Lowest level of a polyomino of 15 squares with free and attractive walls

· A B · ·
· C D E F
G H I J K
L M · · N
O · · · ·

In the union of these 15 unit squares, a particle has the energy ∫|∇ψ|² + ∮αψ², so that ∂ψ/∂n + αψ = 0 on the boundary. Here α = −1 along the left of GLO, the top of G and the left of N; and α = 0 (free, or Neumann) on every other wall. Bound the lowest eigenvalue λ, in the continuum. Then bound the probabilities of some well-occupied squares.

Bounds, including those on probabilities, are rounded outwards (lower ones down, upper ones up). Gaps and the probabilities' ranges come from the printed bounds.

A constant ψ gives λ ≤ (−1×5)/15 = −1/3. Along a straight run of squares, the energy per unit probability is at least the lowest level of an interval with the same length and end coefficients.

direction | runs | length | α at the ends | level ≥
along x | AB | 2 | 0, 0 | 0
along x | CDEF | 4 | 0, 0 | 0
along x | GHIJK | 5 | −1, 0 | −1.001
along x | LM | 2 | −1, 0 | −1.067
along x | N, O | 1 | −1, 0 | −1.440
along y | ACHM | 4 | 0, 0 | 0
along y | BDI, FKN | 3 | 0, 0 | 0
along y | EJ | 2 | 0, 0 | 0
along y | GLO | 3 | −1, 0 | −1.010

No square's two runs are cheaper than O's, so slicing gives λ ≥ −2.45.

From above, try a piecewise bilinear ψ with these corner values:

 ·  0  0  0  ·  ·
 ·  0  0  0  0  0
20  4  1  0  0  0
 8  3  1  0  0  0
 4  2  1  ·  0  0
 3  2  ·  ·  ·  ·

Summed over A to O, ∫|∇ψ|² = (0 + 0 + 60 + 4 + 0 + 0 + 1036 + 40 + 6 + 0 + 0 + 120 + 16 + 0 + 16)/6 = 649/3 and ∫ψ² = (0 + 0 + 84 + 4 + 0 + 0 + 3244 + 202 + 12 + 0 + 0 + 708 + 118 + 0 + 280)/36 = 1163/9. The integral of ψ² is 423 where α = −1. So λ ≤ −1860/1163 ≤ −1.599.

Hersch's method gives each shared edge its own number p, and adds p∫ψ² over that edge to the energy on one side and −p∫ψ² on the other, which changes nothing in total. Each square then separates into intervals with these Robin coefficients at their ends (α at walls), and λ is at least the lowest square's level. The table gives each interval's two coefficients and its ground state, with rounded constants and coordinates measured within the square, and adds up the exact levels, each rounded down.

square | x ends: ground state | y ends: ground state | level ≥
A | (0, 0.4): cos(0.593x) | (−1.34, 0): cosh(1.48(1−y)) | 0.351 − 2.206 = −1.855
B | (−0.4, 0): cosh(0.678(1−x)) | (−0.97, 0): cosh(1.17(1−y)) | −0.460 − 1.380 = −1.840
C | (0, 1.45): cos(0.978x) | (−1.66, 1.34): cosh(1.67(1−y) + 1.1) | 0.955 − 2.799 = −1.844
D | (−1.45, 1.23): cosh(1.46(1−x) + 1.2) | (−0.31, 0.97): sin(0.542(1−y) + 0.51) | −2.142 + 0.293 = −1.849
E | (−1.23, 1.17): cosh(1.24(1−x) + 1.8) | (−0.29, 0): cosh(0.566(1−y)) | −1.527 − 0.321 = −1.848
F | (−1.17, 0): cosh(1.34(1−x)) | (−0.05, 0): cosh(0.225(1−y)) | −1.801 − 0.051 = −1.852
G | (−1, 1.87): sinh(0.885(1−x) + 0.51) | (0.78, −1): cosh(1.04y + 0.98) | −0.784 − 1.074 = −1.858
H | (−1.87, 1.46): cosh(1.88(1−x) + 1.0) | (0.56, 1.66): cos(1.31y − 0.40) | −3.539 + 1.710 = −1.829
I | (−1.46, 1.45): cosh(1.46(1−x) + 2.8) | (0, 0.31): cos(0.530y) | −2.134 + 0.280 = −1.854
J | (−1.45, 1.35): cosh(1.46(1−x) + 1.6) | (0, 0.29): cos(0.514y) | −2.120 + 0.264 = −1.856
K | (−1.35, 0): cosh(1.49(1−x)) | (0.36, 0.05): cos(0.613y − 0.53) | −2.231 + 0.375 = −1.856
L | (−1, 0.86): cosh(1.02(1−x) + 1.2) | (0.36, −0.78): cosh(0.899y + 0.42) | −1.046 − 0.809 = −1.855
M | (−0.86, 0): cosh(1.08(1−x)) | (0, −0.56): cosh(0.826y) | −1.173 − 0.682 = −1.855
N | (−1, 0): cosh(1.20(1−x)) | (0, −0.36): cosh(0.638y) | −1.440 − 0.408 = −1.848
O | (−1, 0): cosh(1.20(1−x)) | (0, −0.36): cosh(0.638y) | −1.440 − 0.408 = −1.848

Hence λ ≥ −1.858, set by G. Subdividing tightens this. Each row below uses the optimal p on its grid for the lower bound, and Rayleigh–Ritz with piecewise biquadratic functions for the upper one. Graded parts grow as 1:3:5:… from both ends.

parts per side | numbers p | functions | lower | upper | gap/(−upper) | time
1 | 19 | 83 | −1.855 | −1.778 | 4.3% | 10 ms
2 equal | 98 | 285 | −1.827 | −1.792 | 2.0% | 20 ms
4 graded | 436 | 1049 | −1.8084 | −1.7990 | 0.52% | 40 ms
8 graded | 1832 | 4017 | −1.8027 | −1.8002 | 0.14% | 0.2 s
16 graded | 7504 | 15713 | −1.80103 | −1.80038 | 0.036% | 0.7 s

Add a potential ±v where the ground state has probability P. As a trial state it gives λ(±v) ≤ λ ± vP, so with λ ≤ −1.80038, Hersch's lower bounds on λ(+v) and λ(−v) confine P.

place | v | λ(+v) ≥ | λ(−v) ≥ | proved range of P | best trial state
G | 0.1 | −1.73078 | −1.87433 | 69.6% to 74.0% | 71.8%
L | 0.2 | −1.77297 | −1.83214 | 13.7% to 15.9% | 14.8%
O | 0.2 | −1.78974 | −1.81670 | 5.3% to 8.2% | 6.6%
H | 0.5 | −1.78454 | −1.82023 | 3.1% to 4.0% | 3.6%